Proving Temple's hypothesis for ¹A₁, ³B₂ and ¹B₂ in Li₂H₂⁶⁺ (cis chain, R = 1.25 bohr)

Two electrons move in the continuum around fixed nuclei: Li(1), H(1), H(2) and Li(2) form a chain with bonds R, bond angles of 120° and a dihedral angle of 0°, where R = 1.25. In atomic units Ĥ = h₁ + h₂ + 1/r₁₂, with h = −∇²/2 − 3/r_Li(1) − 1/r_H(1) − 1/r_H(2) − 3/r_Li(2). Energies omit the nuclear repulsion, 1/1.25 + 2·3/1.25 + 2·3/2.165 + 9/2.5 ≈ 11.971. The point group is C2v, with Li(1) at (0, −1.25, 0.27), H(1) at (0, −0.63, −0.81), H(2) at (0, 0.63, −0.81) and Li(2) at (0, 1.25, 0.27). In each of the sectors ¹A₁ (totally symmetric), ³B₂ (transforming like y) and ¹B₂, the levels are E₀ ≤ E₁ ≤ …, with each multiplet counted once. How much repulsion must a bound on E₁ keep for Temple's inequality to bound E₀?

Bounds are rounded outwards (lower ones and ρ down, upper ones up). Gaps and widths come from the printed numbers, and the gaps are rounded up.

For a normalized ψ of K symmetrized correlated Gaussians, λ = ⟨Ĥ⟩ is an upper bound and r = (Ĥ − λ)ψ is the residual. If λ < ρ ≤ E₁, then (Ĥ − E₀)(Ĥ − ρ) ≥ 0, which gives Temple's E₀ ≥ λ − ‖r‖²/(ρ − λ). Even with half its kinetic energy, h is certified to stay above −14. So with T the electrons' kinetic energy and any s > 0, Ĥ + c ≥ (T + s)/2 for c = 28 + s/2. Dividing the product by Ĥ + c discounts the residual's short wavelengths, and gives the weighted bound E₀ ≥ λ − μ(ρ + c)/(ρ − λ) for a certified μ ≥ 2⟨r|(T + s)⁻¹|r⟩. Both norms are rounded up far enough to cover the rounding of λ.

The states of h below −1.84 are counted by the eigenvalues above 1 of its Birman–Schwinger kernel. Expanding that in 1540 Sturmians, with a bound on the rest, shows that eigenvalue number 21 is at most 0.973, so there are only 20: 8×a₁ + 6×b₂ + 4×b₁ + 2×a₂. Gaussian orbitals |i⟩ approximate those, and a₂ + 3×a₁ + 3×b₂ + b₁ more, marked °, allow for correlation. Bounds on their residuals prove h ≥ Σ eᵢ|i⟩⟨i| − 1.84(1 − P), where P projects on all 28. These are the main ones used below, with their radius about the centre of charge, their mean inverse distance from each kind of centre (which shows where they sit) and their e:

orbital | √⟨r²⟩ | ⟨1/r_Li(1)⟩ | ⟨1/r_H(1)⟩ | e
1a₁ | 1.33 | 1.64 | 0.68 | −7.050
1b₂ | 1.36 | 1.71 | 0.66 | −6.969
2a₁ | 1.21 | 0.79 | 1.18 | −4.696
3a₁ | 1.46 | 0.72 | 0.66 | −3.720
2b₂ | 1.6 | 0.72 | 1.05 | −3.610
4a₁ | 2.2 | 0.58 | 0.50 | −2.979
3b₂ | 2.4 | 0.62 | 0.49 | −2.807
4b₂ | 2.0 | 0.71 | 0.52 | −2.551
6a₁ | 2.5 | 0.48 | 0.53 | −2.331
7b₂° | 2.2 | 0.79 | 0.58 | −1.456
8b₂° | 2.1 | 1.29 | 0.51 | −1.164

Without repulsion a configuration has its bare energy, the sum of its e. A state with an electron outside P is only known to lie above −7.050 − 1.84 = −8.890, a ceiling on every bound from these orbitals. Bazley's projection restores part of the repulsion: by Cauchy–Schwarz, 1/r₁₂ is at least the operator that is (Q r₁₂ Q)⁻¹ on a set Q of configurations and 0 elsewhere, so that replacement lowers every level. A bound is set either by an eigenvalue of the matrix inside Q or by something left outside. Q starts from the lowest two configurations. Each later step adds the lowest one outside if that holds the bound down, and otherwise the one that gains most at that step. The first few give a certificate: with their bare energies D on a diagonal and a rounded matrix M ≥ Q r₁₂ Q, completing squares in D + M⁻¹ − x leaves as many negative ones as there are eigenvalues below x. That is done with the exact M⁻¹ and shown rounded, without terms under 0.0005, and rounding M and x can leave it a little below the table's row for the same configurations. The conclusions use each table's last row, and not these short certificates. Each table also shows how far below λ the two bounds on E₀ fall with that ρ, rounded up.

¹A₁ has 11·12/2 (a₁⊗a₁) + 9·10/2 (b₂⊗b₂) + 5·6/2 (b₁⊗b₁) + 3·4/2 (a₂⊗a₂) = 132 configurations. With K = 256 (57 s), λ = −13.6003941, ‖r‖² = 0.324, s = 5, c = 30.5 and μ = 1.55×10⁻⁶.

added to Q | its bare energy | ρ set by | ρ | ρ − λ | Temple gap | weighted gap
nothing |  | (1b₂)² | −13.938 | −0.3376059 | no bound | no bound
(1a₁)² | −7.050 − 7.050 = −14.100 | Q's matrix | −13.476 | 0.1243941 | 2.61 | 0.0002122
(1b₂)² | −6.969 − 6.969 = −13.938 | Q's matrix | −12.678 | 0.9223941 | 0.352 | 0.0000300
1a₁ 2a₁ | −7.050 − 4.696 = −11.746 | Q's matrix | −12.657 | 0.9433941 | 0.344 | 0.0000294
1b₂ 8b₂° | −6.969 − 1.164 = −8.133 | Q's matrix | −12.650 | 0.9503941 | 0.341 | 0.0000292
1b₂ 4b₂ | −6.969 − 2.551 = −9.520 | Q's matrix | −12.641 | 0.9593941 | 0.338 | 0.0000289
1a₁ 4a₁ | −7.050 − 2.979 = −10.029 | Q's matrix | −12.632 | 0.9683941 | 0.335 | 0.0000286
all 132 |  | Q's matrix | −12.502 | 1.0983941 | 0.295 | 0.0000254

In this order it takes one configuration to lift ρ above λ. For the first three, with x = −12.659:

rows of M | rows of M⁻¹, to four decimals | diagonal of D + M⁻¹ − x
1.602  −0.861  0.027 | 0.8805  0.4789  0.0644 | −0.5605
−0.861  1.620  −0.275 | 0.4789  0.8954  0.1391 | −0.3836
0.027  −0.275  1.677 | 0.0644  0.1391  0.6181 | 1.5311

The quadratic form is about 1.531(v₃ + 0.042v₁ + 0.091v₂)² − 0.563(v₁ − 0.840v₂)² + 0.0012v₂². Outside Q nothing is below 1a₁ 3a₁ at −10.770, so E₁ ≥ −12.659, against the table's −12.657.

³B₂ has 11·9 (a₁⊗b₂) + 5·3 (b₁⊗a₂) = 114 configurations. With K = 128 (16 s), λ = −13.5944605, ‖r‖² = 0.515, s = 5, c = 30.5 and μ = 5.97×10⁻⁶.

added to Q | its bare energy | ρ set by | ρ | ρ − λ | Temple gap | weighted gap
nothing |  | 1b₂ 2a₁ | −11.665 | 1.9294605 | 0.267 | 0.0000583
1a₁ 1b₂ | −7.050 − 6.969 = −14.019 | 1b₂ 2a₁ | −11.665 | 1.9294605 | 0.267 | 0.0000583
1b₂ 2a₁ | −6.969 − 4.696 = −11.665 | Q's matrix | −11.106 | 2.4884605 | 0.207 | 0.0000466
1a₁ 2b₂ | −7.050 − 3.610 = −10.660 | Q's matrix | −11.097 | 2.4974605 | 0.207 | 0.0000464
2a₁ 3b₂ | −4.696 − 2.807 = −7.503 | Q's matrix | −11.092 | 2.5024605 | 0.206 | 0.0000464
2a₁ 2b₂ | −4.696 − 3.610 = −8.306 | Q's matrix | −11.087 | 2.5074605 | 0.206 | 0.0000463
2a₁ 7b₂° | −4.696 − 1.456 = −6.152 | Q's matrix | −11.083 | 2.5114605 | 0.206 | 0.0000462
all 114 |  | Q's matrix | −11.064 | 2.5304605 | 0.204 | 0.0000459

Dropping the repulsion already gives ρ > λ. For the first three, with x = −11.098:

rows of M | rows of M⁻¹, to four decimals | diagonal of D + M⁻¹ − x
2.472  −0.206  0.025 | 0.4084  0.0472  0.0034 | −2.5126
−0.206  1.809  −0.359 | 0.0472  0.5791  0.1057 | 0.0121
0.025  −0.359  1.956 | 0.0034  0.1057  0.5306 | 0.9686

The quadratic form is about −2.513(v₁ − 0.019v₂ − 0.001v₃)² + 0.969(v₃ + 0.109v₂)² + 0.0015v₂². Outside Q nothing is below 1b₂ 3a₁ at −10.689, so E₁ ≥ −11.098, against the table's −11.097.

¹B₂ has 11·9 (a₁⊗b₂) + 5·3 (b₁⊗a₂) = 114 configurations. With K = 256 (46 s), λ = −12.3555821, ‖r‖² = 0.322, s = 5, c = 30.5 and μ = 4.88×10⁻⁶.

added to Q | its bare energy | ρ set by | ρ | ρ − λ | Temple gap | weighted gap
nothing |  | 1b₂ 2a₁ | −11.665 | 0.6905821 | 0.467 | 0.0001331
1a₁ 1b₂ | −7.050 − 6.969 = −14.019 | 1b₂ 2a₁ | −11.665 | 0.6905821 | 0.467 | 0.0001331
1b₂ 2a₁ | −6.969 − 4.696 = −11.665 | Q's matrix | −11.049 | 1.3065821 | 0.247 | 0.0000727
1a₁ 2b₂ | −7.050 − 3.610 = −10.660 | Q's matrix | −11.031 | 1.3245821 | 0.244 | 0.0000718
1b₂ 6a₁ | −6.969 − 2.331 = −9.300 | Q's matrix | −11.025 | 1.3305821 | 0.242 | 0.0000715
1a₁ 4b₂ | −7.050 − 2.551 = −9.601 | Q's matrix | −11.020 | 1.3355821 | 0.242 | 0.0000712
2a₁ 3b₂ | −4.696 − 2.807 = −7.503 | Q's matrix | −11.017 | 1.3385821 | 0.241 | 0.0000711
all 114 |  | Q's matrix | −10.987 | 1.3685821 | 0.236 | 0.0000696

Dropping the repulsion already gives ρ > λ. For the first three, with x = −11.031:

rows of M | rows of M⁻¹, to four decimals | diagonal of D + M⁻¹ − x
0.751  −0.183  −0.059 | 1.3794  0.1697  0.0824 | −1.6086
−0.183  1.705  −0.449 | 0.1697  0.6460  0.1569 | 0.0120
−0.059  −0.449  1.913 | 0.0824  0.1569  0.5621 | 0.9331

The quadratic form is about −1.609(v₁ − 0.106v₂ − 0.051v₃)² + 0.937(v₃ + 0.177v₂)² + 0.0007v₂². Outside Q nothing is below 1b₂ 3a₁ at −10.689, so E₁ ≥ −11.031.

Below, E₀ is enclosed by λ and the smallest gap. Separate Ritz calculations bound E₁ from above. The width of E₀'s enclosure is given relative to the ionization energy (the ion's ground energy, from a separate trial function, less this level's upper bound: −7.047 + 13.600 = 6.553 for ¹A₁, −7.047 + 13.594 = 6.547 for ³B₂, −7.047 + 12.355 = 5.308 for ¹B₂).

sector | leading configurations of E₀ → E₁ (uncertified) | E₀ | width | E₁ | E₁ − E₀
¹A₁ | (1a₁)² (57%) → (1b₂)² (53%) | [−13.6004195, −13.6003941] | 0.00039% | [−12.502, −12.333] | [1.098, 1.268]
³B₂ | 1a₁ 1b₂ (over 99%) → 1b₂ 2a₁ (97%) | [−13.5945064, −13.5944605] | 0.00070% | [−11.064, −11.045] | [2.530, 2.550]
¹B₂ | 1a₁ 1b₂ (94%) → 1b₂ 2a₁ (89%) | [−12.3556517, −12.3555821] | 0.0013% | [−10.987, −10.932] | [1.368, 1.424]

The second Ritz value of ψ's Gaussians, −11.025 in ³B₂ and −10.927 in ¹B₂, is above E₁ and would be a false ρ. The lowest triplet is ³B₂, as the same methods give ³A₁ ≥ −11.144, ³B₁ ≥ −10.117 and ³A₂ ≥ −10.039.